Glauber dynamics of the Ising model with mixed couplings on the Shastry–Sutherland lattice

Every site of the Shastry–Sutherland lattice (each site has 4 axial bonds and 1 diagonal bond) has a spin + or −. A configuration's weight has a factor 3/5 per axial bond with equal spins and 3/2 per diagonal bond with equal spins. At rate 1 each site is redrawn given the rest. Bound the generator's least nonzero decay rate Δ, for all large periodic systems whose sides are multiples of 6 cells.

All bounds and ranges are rounded outwards (lower limits down, upper ones up).

Dobrushin's bound. A one-site difference between two coupled copies heals at rate 1. It spreads to a neighbour no faster than its influence, the total variation by which it changes that neighbour's law. So Δ ≥ 1 − Σ influence. Throughout, outside neighbours are treated as independent, even if shared or adjacent, which only adds cases. A site's law, as one neighbour (the partner) changes, with one row for each value of its odds:
other neighbours | odds +:− without the partner | P(+) if the partner is +, − | influence (decimals rounded up)
axial bond:
axial +++, diagonal + | 81:250 | 243/1493, 27/77 | 0.1879
axial +++, diagonal − | 18:125 | 54/679, 6/31 | 0.1141
axial ++−, diagonal + | 9:10 | 27/77, 3/5 | 96/385
axial ++−, diagonal − | 2:5 | 6/31, 2/5 | 32/155
axial +−−, diagonal + | 5:2 | 3/5, 25/31 | 32/155
axial +−−, diagonal − | 10:9 | 2/5, 50/77 | 96/385
axial −−−, diagonal + | 125:18 | 25/31, 625/679 | 0.1141
axial −−−, diagonal − | 250:81 | 50/77, 1250/1493 | 0.1879
diagonal bond:
axial ++++ | 81:625 | 243/1493, 54/679 | 0.0833
axial +++− | 9:25 | 27/77, 6/31 | 375/2387
axial ++−− | 1:1 | 3/5, 2/5 | 1/5
axial +−−− | 25:9 | 25/31, 50/77 | 375/2387
axial −−−− | 625:81 | 625/679, 1250/1493 | 0.0833
Here 1 − (4·96/385 + 1·1/5) is about −0.20, so it fails.

Pairs. Minus the generator is a sum H of projectors hₓ = 1 − (conditional average over site x), which commute unless adjacent, so H² ≥ H + Σ{h,h′} over bonds. Also {h,h′} ≥ −c(h + h′), with c the two sites' maximal correlation given the rest. The largest distinct values:
bond | their odds without each other | joint weights | c²
axial | 9:10, 9:10 | [[81,150], [150,100]] | 14400²/(231·250·231·250) = 9216/148225
diagonal | 1:1, 1:1 | [[3,2], [2,3]] | 5²/(5·5·5·5) = 1/25
So the largest c on each bond equals the largest influence, and this gains nothing on Dobrushin.

Clusters. A semidefinite program shares the products in H² among the bonds and the connected sets of k sites, so that each set's Σb{h,h′} + Σah is ≥ 0 for every boundary. Then Δ ≥ 1 − Σa, summed over the sets that contain a site.
k | shapes | boundary cases | Δ ≥ (each a constant) | Δ ≥ (each a depends on the neighbours) | unknowns in the latter | seconds
2 | 2 | 51 | fails (≈ −0.20) | fails (≈ −0.073) | 26 | 0.02
3 | 3 | 487 | fails (≈ −0.097) | fails (≈ −0.019) | 143 | 0.5

Upper bound. Δ ≤ ⟨H²⟩/⟨H⟩ for any test function. Take Σεₓuₓ, with u = 1, −1 on +, − and ε changing sign across axial bonds only. With dₓ = hₓuₓ, the ratio is 1 + 2Σ_bonds Re(ε*ε′)⟨dd′⟩/Σ_sites |ε|²⟨d²⟩. Each average lies between its extremes over all boundary conditions of a surrounding patch:
patch | ⟨d²⟩ | ⟨dd′⟩ axial | ⟨dd′⟩ diagonal | Δ ≤
9 sites (0.02 s) | 0.497 to 0.772 | 0.078 to 0.168 | −0.136 to −0.06 | 0.519
14 sites (0.05 s) | 0.535 to 0.741 | 0.089 to 0.153 | −0.119 to −0.07 | 0.426
20 sites (0.7 s) | 0.577 to 0.715 | 0.1 to 0.145 | −0.112 to −0.08 | 0.329
Per cell, the last is 1 + (−16·0.1 − 4·0.08)/(4·0.715). So Δ ≤ 0.329, and none of these lower bounds is positive.